Effective mass along ∇z from the ground state's density, in a body-centred orthorhombic lattice with space group I2₁2₁2₁

In the infinite continuum, H = −∇² + (∇²√ρ)/√ρ has ground state √ρ, where

ρ = 1 + 0.6 C₁ − 0.4 C₂ + 0.2 C₃
C₁ = sin x cos y
C₂ = sin y cos z
C₃ = cos x sin z

The coordinates are the phases of the reciprocal basis vectors, in which ∇² = ∂x² + 0.75∂y² + 1.25∂z². For small k along ∇z the lowest band is φ|k|². Bound φ = m/m*, which is also a mean-field condensate's superfluid fraction at this density.

Bounds are rounded outwards (lower ones down, upper ones up). Percentages come from the printed numbers.

For periodic u, the state √ρ exp(iκ(z + u)) has energy κ²J, where J = ⟨ρ|∇(z + u)|²⟩ is a mean over the cell. The best u is exact to order κ², so φ = min J/1.25. Subdividing the cell proves 0.27 ≤ ρ ≤ 1.73, so φ ≥ 0.27. By Cauchy–Schwarz, any conserved current also gives a lower bound. A uniform one gives φ ≥ 1/⟨1/ρ⟩ ≥ 0.83, and straight streamlines (Leggett) the mean of each line's harmonic mean, φ ≥ 0.94. At fixed z, ρ averages to 1, so no u(z) improves on φ ≤ 1.

Any u has a residual r = ∇·ρ∇(z + u), and correcting it would lower J by exactly ⟨r (−∇·ρ∇)⁻¹ r⟩. Replacing ρ there by its extremes puts the minimum between J − R/0.27 and J − R/1.73, where R = ⟨r (−∇²)⁻¹ r⟩. These nine waves are needed, with −∇²f = tf:

wave | t | mean square
f₁ = sin y sin z | 2 | 1/4
f₂ = cos x cos z | 2.25 | 1/4
f₃ = cos x sin y | 1.75 | 1/4
f₄ = sin 2z | 5 | 1/2
f₅ = sin x sin 2y sin z | 5.25 | 1/8
f₆ = sin 2x cos y cos z | 6 | 1/8
f₇ = cos x sin y cos 2z | 6.75 | 1/8
f₈ = cos 2y sin 2z | 8 | 1/4
f₉ = cos 2x sin 2z | 9 | 1/4

∇z·∇C₁ = 0, ∇z·∇C₂ = −1.25 f₁ and ∇z·∇C₃ = 1.25 f₂. So u = 0 has r = 0.5 f₁ + 0.25 f₂ and R = 0.5²×(1/4)/2 + 0.25²×(1/4)/2.25 ≈ 0.03819, giving 0.886 ≤ φ ≤ 0.983, which gains nothing from below. Next vary u in f₁ and f₂.

−∇·(C₁∇f₁) = (11/8) f₅
−∇·(C₂∇f₁) = (5/8) f₄ − f₈
−∇·(C₃∇f₁) = (3/8) f₃ − (13/8) f₇
−∇·(C₁∇f₂) = (13/8) f₆
−∇·(C₂∇f₂) = (1/2) f₃ + (7/4) f₇
−∇·(C₃∇f₂) = (5/8) f₄ + (9/8) f₉

With coefficients c₁ and c₂, J = 1.25 − 0.25 c₁ − 0.125 c₂ + 0.5 c₁² + 0.5625 c₂². Near its minimum, u = 0.25 f₁ + 0.11 f₂ has J ≈ 1.21181 and
r = 0.0025 f₂ + 0.00325 f₃ + 0.04875 f₄ − 0.20625 f₅ − 0.10725 f₆ + 0.15825 f₇ − 0.1 f₈ − 0.02475 f₉.
Then R ≈ 0.00229 (its largest parts being 44% from f₅, 20% from f₇ and 14% from f₈), so 0.9626 ≤ φ ≤ 0.9684. The best u has the symmetry of ∇z·∇ρ, and all such waves up to a cutoff give:

symmetrized waves in u | J/1.25 ≤ | φ ≥ | φ ≤ | width/(1 − φ) | time
3 with t ≤ 2.25 | 0.9695 | 0.9626 | 0.9684 | 18% | 5 ms
8 with t ≤ 6 | 0.9682 | 0.9652 | 0.9678 | 7.9% | 4 ms
22 with t ≤ 12 | 0.96738 | 0.96704 | 0.96733 | 0.89% | 1 ms
51 with t ≤ 21 | 0.967271 | 0.967240 | 0.967266 | 0.079% | 12 ms
119 with t ≤ 36 | 0.96726046 | 0.96725927 | 0.96726027 | 0.0031% | 4 ms
264 with t ≤ 63 | 0.96726005 | 0.96725999 | 0.96726004 | 0.00015% | 25 ms

So 1.03384814 ≤ m*/m ≤ 1.03384821. Second order in ρ − 1 gives 1 − 0.03819/1.25, which is provably too high, by about 6.7% of 1 − φ. Along ∇x, φ lies in [0.9396, 0.9397], so that direction is heavier. Along ∇y, φ lies in [0.9421, 0.9422], so that direction is heavier.

Changing the modulation gives:

ρ | second order | certified φ
1 + 0.3 C₁ − 0.2 C₂ + 0.1 C₃ | 0.9924 | [0.9922, 0.9923]
1 − 0.4 C₂ + 0.2 C₃ | 0.9694 | [0.9685, 0.9686]
1 + 0.6 C₁ + 0.2 C₃ | 0.9944 | [0.9941, 0.9942]
1 + 0.6 C₁ − 0.4 C₂ | 0.9750 | [0.9733, 0.9734]